Partition function of an Ising spin glass on a sawtooth ring of 9 triangles

Spins σ = ±1 on sites a to r have H = −ΣJσσ′ over 27 bonds.
J = 1: ab, ar, cd, gi, hi, ij, ik, km, no, op, oq, pq
J = −1: ac, aq, bc, ce, de, ef, eg, fg, gh, jk, kl, lm, mn, mo, qr
Bound ln Z at kT = 1.

Bounds are rounded outwards (lower ones down, upper ones up), and the gaps between them come from the printed numbers.

As a trial state, keep only the tree ac, aq, ar, bc, ce, de, ef, gh, gi, ij, jk, kl, km, mn, mo, op, oq. Correlations multiply along it, with t = tanh(1) = 0.7616, so the other bonds' J⟨σσ⟩ are: ab via c, t²; cd via e, t²; eg via caqomkji, t⁹; fg via ecaqomkji, −t¹⁰; hi via g, −t²; ik via j, −t²; lm via k, t²; no via m, t²; pq via o, t²; qr via a, t². Gibbs–Bogoliubov adds (4t² + t⁹ − t¹⁰)/T to 18 ln 2 + 17 ln cosh(1), so ln Z ≥ 22.191. Retuning the tree's correlations gives 23.824, with gh moving most, to −0.39.

If a random tree contains each bond with probability ρ, then H is the mean of tree models with couplings J/ρ, and convexity bounds ln Z from above. With the two trees
ac, aq, bc, cd, de, ef, eg, gh, gi, jk, kl, km, mo, no, op, oq, qr
ab, ac, aq, ar, ce, de, eg, fg, hi, ij, ik, km, lm, mn, mo, op, pq
equally likely, ln Z ≤ 18 ln 2 + 10 ln cosh(2) + 7 ln cosh(1) ≤ 28.764. Over all 118,098 spanning trees, ρ is the effective resistance: 16/27 on ac, aq, ce, eg, gi, ik, km, mo, oq; 35/54 on ab, ar, bc, cd, de, ef, fg, gh, hi, ij, jk, kl, lm, mn, no, op, pq, qr. That gives 28.394.

Any n sites can hold Σρ ≤ n − 1, and within that limit the best ρ evens out |J|/ρ. The densest part is the whole graph, with Σ|J| = 27 for 17 tree bonds. So ln Z ≤ 18 ln 2 + 17 ln cosh(27/17) ≤ 28.389, whatever the signs.

Splitting Z by the relative signs of some spins merges them into one, which feels the sum of their fields. Each line bounds one branch's ln Z with its own best ρ, after any constant ΣJσσ′/T among the merged spins.
e = f: field −c − d − 2g; −1 + 17 ln 2 + ln cosh(2) + 15 ln cosh(8/5) ≤ 26.3106
e = −f: field −c − d; 1 + 17 ln 2 + 16 ln cosh(3/2) ≤ 26.4706
e = f = d: field −2g; −2 + 16 ln 2 + ln cosh(2) + 14 ln cosh(3/2) ≤ 22.3916
e = f = −d: field −2c − 2g; 16 ln 2 + 2 ln cosh(2) + 13 ln cosh(21/13) ≤ 26.2335
e = −f = d: field 0; 16 ln 2 + 14 ln cosh(3/2) ≤ 23.0666
e = −f = −d: field −2c; 2 + 16 ln 2 + ln cosh(2) + 14 ln cosh(3/2) ≤ 26.3916
e = f = d = c: field −a − b − 2g; −2 + 15 ln 2 + ln cosh(2) + 13 ln cosh(21/13) ≤ 22.216
e = f = d = −c: field a + b − 2g; −2 + 15 ln 2 + ln cosh(2) + 13 ln cosh(21/13) ≤ 22.216
e = f = −d = c: field −a − b − 2g; −2 + 15 ln 2 + ln cosh(2) + 13 ln cosh(21/13) ≤ 22.216
e = f = −d = −c: field a + b − 2g; 2 + 15 ln 2 + ln cosh(2) + 13 ln cosh(21/13) ≤ 26.216
e = −f = d = c: field −a − b; 15 ln 2 + 14 ln cosh(3/2) ≤ 22.374
e = −f = d = −c: field a + b; 15 ln 2 + 14 ln cosh(3/2) ≤ 22.374
e = −f = −d = c: field −a − b; 15 ln 2 + 14 ln cosh(3/2) ≤ 22.374
e = −f = −d = −c: field a + b; 4 + 15 ln 2 + 14 ln cosh(3/2) ≤ 26.374
The table sums Z over these branches and those of further splits, giving each its own retuned tree for the lower bound. The spins are picked greedily for the upper bound, in an untimed search. Gaps are relative to ln Z − 18 ln 2, which by enumeration is 12.135.
spins merged | ln Z ≥ | ln Z ≤ | gap | time
ef | 24.082 | 27.087 | 25% | 0.2 s
efd | 24.098 | 27.038 | 24% | 0.3 s
efdc | 24.102 | 27.045 | 24% | 0.5 s
efdcb | 24.116 | 26.996 | 24% | 0.9 s
efdcba | 24.123 | 27.002 | 24% | 2 s
efdcbar | 24.138 | 26.953 | 23% | 3 s
efdcbarq | 24.139 | 26.960 | 23% | 6 s

Of nine rings of 3 bonds, efg, ghi and ijk are frustrated. Enumeration gives the levels −21 (×26), −17 (×522), −13 (×4104), −9 (×18472), … and ln Z = 24.612. Bethe's choice ρ = 1 gives 24.189. At other temperatures, without branching, ln Z is bounded as follows.
T | tree ≥ | exact | reweighted ≤
4 | 13.09 | 13.35 | 13.79
2 | 15.35 | 15.97 | 17.36
1/2 | 44.19 | 45.26 | 54.73
1/4 | 86.08 | 87.26 | 108.70